Building the Kantorovich potential of three electrons on 11 sites of a kagome lattice

A finite lattice model has three electrons, at most one per site. Along two unit vectors at 60°, the sites are A (3,0), B (4,0), C (5,0), D (2,1), E (4,1), F (0,2), G (1,2), H (2,2), J (3,2), K (4,2), L (2,3):

      A B C
     D   E
  F G H J K
       L

The gate-screened pair energy 100(1/r − 1/√(r² + 4)) is rounded to w = 55, 20, 15, 8, 6, 4, 3, 3, 2 at squared distances r² = 1, 3, 4, 7, 9, 12, 13, 16, 19. The mean occupations are ρ = A 0.45, B 0.25, C 0.15, D 0.4, E 0.15, F 0.6, G 0.35, H 0.25, J 0.15, K 0.1, L 0.15. A plan is a mixture of configurations (lists of occupied sites) with these means, and V is the least mean repulsion of any plan. No quantum state with these occupations has less.

The pair energies are
   B  C  D  E  F  G  H  J  K  L
A 55 15 55 20  8 15 20 15  8  8
B    55 20 55  4  8 15 20 15  8
C        8 55  2  4  8 15 20  6
D          15 20 55 55 20  8 15
E              3  8 20 55 55 15
F                55 15  6  3  8
G                   55 15  6 20
H                      55 15 55
J                         55 55
K                            20

Given any potential u on the sites, call a configuration's repulsion minus its sum of u its net energy. If c is the lowest of the 165 net energies, averaging gives V ≥ c + Σ u_i ρ_i. Start from the Hartree potential Σ_{j≠i} w_ij ρ_j, rounded: u = A 60, B 64, C 42, D 84, E 63, F 39, G 85, H 85, J 67, K 41, L 51. The lowest is BGJ, with c = 43 − 64 − 85 − 67 = −173, so V ≥ −173 + 188.55 = 15.55.

If every lowest configuration has at most k electrons in a set S, but ρ(S) > k, raising u on S by δ gains δ(ρ(S) − k), until a fuller configuration ties. Each step scans many sets for an S with a large gain. It lists the configurations that are lowest, then one that ties with them soonest and its present net energy.
1. S = DFK has ρ = 1.1 but gets none from BGJ. BGK has 1 there, at 29 − 64 − 85 − 41 = −161, so δ = 12. Now u = (60, 64, 42, 96, 63, 51, 85, 85, 67, 53, 51), c = −173, V ≥ 28.75.
2. S = ACHL has ρ = 1 but gets none from BGJ, BGK. AGK has 1 there, at 29 − 60 − 85 − 53 = −169, so δ = 4. Now u = (64, 64, 46, 96, 63, 51, 85, 89, 67, 53, 55), c = −173, V ≥ 32.75.
3. S = AFL has ρ = 1.2 but gets at most 1 from AGK, BGJ, BGK. AFH has 2 there, at 43 − 64 − 51 − 89 = −161, so δ = 12. Now u = (76, 64, 46, 96, 63, 63, 85, 89, 67, 53, 67), c = −185, V ≥ 35.15.
4. S = ABCDFG has ρ = 2.2 but gets 2 from AFH, AGK, AGL. BDF has 3 there, at 44 − 64 − 96 − 63 = −179, so δ = 6. Now u = (82, 70, 52, 102, 63, 69, 91, 89, 67, 53, 67), c = −197, V ≥ 36.35.
5. S = C has ρ = 0.15 but gets none from AFH, AGK, AGL, BDF. CDF has 1 there, at 30 − 52 − 102 − 69 = −193, so δ = 4. Now u = (82, 70, 56, 102, 63, 69, 91, 89, 67, 53, 67), c = −197, V ≥ 36.95.
6. S = BCEGHJ has ρ = 1.3 but gets 1 from AFH, AGK, AGL, BDF, CDF. ACG has 2 there, at 34 − 82 − 56 − 91 = −195, so δ = 2. Now u = (82, 72, 58, 102, 65, 69, 93, 91, 69, 53, 67), c = −199, V ≥ 37.55.
7. S = DEHJKL has ρ = 1.2 but gets at most 1 from ACG, AFH, AGJ, AGK, AGL, BDF, CDF. BDL has 2 there, at 43 − 72 − 102 − 67 = −198, so δ = 1. Now u = (82, 72, 58, 103, 66, 69, 93, 92, 70, 54, 68), c = −200, V ≥ 37.75.
8. S = BCEGH has ρ = 1.15 but gets 1 from AFH, AGJ, AGK, AGL, BDF, BDL, CDF, CDL, DEF. ACG has 2 there, at 34 − 82 − 58 − 93 = −199, so δ = 1. Now u = (82, 73, 59, 103, 67, 69, 94, 93, 70, 54, 68), c = −201, V ≥ 37.9.

The lowest configurations can now be mixed into ρ, and such a plan attains the bound:
probability | configuration | repulsion | sum of u
0.15 | AGJ | 15 + 15 + 15 = 45 | 246
0.15 | BFH | 4 + 15 + 15 = 34 | 235
0.15 | DEF | 15 + 20 + 3 = 38 | 239
0.1 | AFH | 8 + 20 + 15 = 43 | 244
0.1 | AGK | 15 + 8 + 6 = 29 | 230
0.1 | AGL | 15 + 8 + 20 = 43 | 244
0.1 | BDF | 20 + 4 + 20 = 44 | 245
0.1 | CDF | 8 + 2 + 20 = 30 | 231
0.05 | CDL | 8 + 6 + 15 = 29 | 230
Hence V = 0.15·45 + 0.15·34 + 0.15·38 + 0.1·43 + 0.1·29 + 0.1·43 + 0.1·44 + 0.1·30 + 0.05·29 = 37.9, which is 56.33 below the mean field, Σ_{i<j} w_ij ρ_i ρ_j ≈ 94.23. Relative to that 56.33, the gap was 40% initially, 9.1% after step 2, 2.8% after step 4, 0.62% after step 6 and 0.27% after step 7.